A sum of squares for three coupled anharmonic coordinates

(a) A particle in three dimensions has H = −∇² + V with V = 4x²y² + 2y⁴ + y²z²/4 + x²/4 + 2z² (ħ²/2m = 1). E₀ is its lowest energy. Enclose E₀ between a sum of squares and a Gaussian.
(b) As in (a), with V = 4x²y² + 2y⁴ + y²z²/4 + x²/2 + 2z².
(c) As in (a), with V = 4x²y² + 2y⁴ + y²z²/4 + 2x² + 2z².

Bounds are rounded outwards (lower ones down, upper ones up). Gaps and percentages come from the rounded numbers as printed.

(a) For any real vector field W, H = ΣAᵢ†Aᵢ + U with Aᵢ = ∂ᵢ + Wᵢ and U = V + div W − |W|². So E₀ ≥ min U.

W = (x/2, y/2, z/2) has div W = 3/2 and |W|² = x²/4 + y²/4 + z²/4, so
  U = 4x²y² + 2y⁴ + y²z²/4 − y²/4 + 7z²/4 + 3/2
    = 2(y² − 1/16)² + 4x²y² + y²z²/4 + 7z²/4 + 191/128
and E₀ ≥ 191/128 > 1.49.

W = (x/2, 4y/3, 4z/3) has div W = 19/6 and |W|² = x²/4 + 16y²/9 + 16z²/9, so
  U = 4x²y² + 2y⁴ + y²z²/4 − 16y²/9 + 2z²/9 + 19/6
    = 2(y² − 4/9)² + 4x²y² + y²z²/4 + 2z²/9 + 449/162
and E₀ ≥ 449/162 > 2.77.

Upper bound. Let ψ² be Gaussian with variances (α, β, δ) and mean 0, so that its kinetic energy is 1/(4α) + 1/(4β) + 1/(4δ). Here ⟨V⟩ = 4αβ + 6β² + βδ/4 + α/4 + 2δ. With α = 1/2, β = 1/4 and δ = 1/3, E₀ ≤ (1/2 + 1 + 3/4) + (1/2 + 3/8 + 1/48 + 1/8 + 2/3) = 63/16 < 3.94.

So 2.77 ≤ E₀ ≤ 3.94, a gap of 30% of the zero-point energy. Numerically (uncertified) E₀ ≈ 3.867. On the same scale the lower bounds 1.49 and 2.77 miss it by 61% and 28%, and the upper by 1.9%.

(b) W = (2x/3, 2y/3, 2z/3) has div W = 2 and |W|² = 4x²/9 + 4y²/9 + 4z²/9, so
  U = 4x²y² + 2y⁴ + y²z²/4 + x²/18 − 4y²/9 + 14z²/9 + 2
    = 2(y² − 1/9)² + 4x²y² + y²z²/4 + x²/18 + 14z²/9 + 160/81
and E₀ ≥ 160/81 > 1.97.

W = (7x/10, 13y/10, 7z/5) has div W = 17/5 and |W|² = 49x²/100 + 169y²/100 + 49z²/25, so
  U = 4x²y² + 2y⁴ + y²z²/4 + x²/100 − 169y²/100 + z²/25 + 17/5
    = 2(y² − 17/40)² + 4x²y² + y²z²/4 + x²/100 + y²/100 + z²/25 + 2431/800
and E₀ ≥ 2431/800 > 3.03.

Upper bound. Here ⟨V⟩ = 4αβ + 6β² + βδ/4 + α/2 + 2δ. With α = 1/2, β = 1/4 and δ = 1/3, E₀ ≤ (1/2 + 1 + 3/4) + (1/2 + 3/8 + 1/48 + 1/4 + 2/3) = 65/16 < 4.07.

So 3.03 ≤ E₀ ≤ 4.07, a gap of 26% of the zero-point energy. Numerically (uncertified) E₀ ≈ 3.983. On the same scale the lower bounds 1.97 and 3.03 miss it by 51% and 24%, and the upper by 2.2%.

(c) W = (7x/5, 7y/5, 7z/5) has div W = 21/5 and |W|² = 49x²/25 + 49y²/25 + 49z²/25, so
  U = 4x²y² + 2y⁴ + y²z²/4 + x²/25 − 49y²/25 + z²/25 + 21/5
    = 2(y² − 1/2)² + 4x²y² + y²z²/4 + x²/25 + y²/25 + z²/25 + 37/10
and E₀ ≥ 37/10 = 3.7.

Upper bound. Here ⟨V⟩ = 4αβ + 6β² + βδ/4 + 2α + 2δ. With α = 1/3, β = 1/4 and δ = 1/3, E₀ ≤ (3/4 + 1 + 3/4) + (1/3 + 3/8 + 1/48 + 2/3 + 2/3) = 73/16 < 4.563.

So 3.700 ≤ E₀ ≤ 4.563, a gap of 19% of the zero-point energy. Numerically (uncertified) E₀ ≈ 4.5103. On the same scale the lower bound misses it by 18%, and the upper by 1.2%.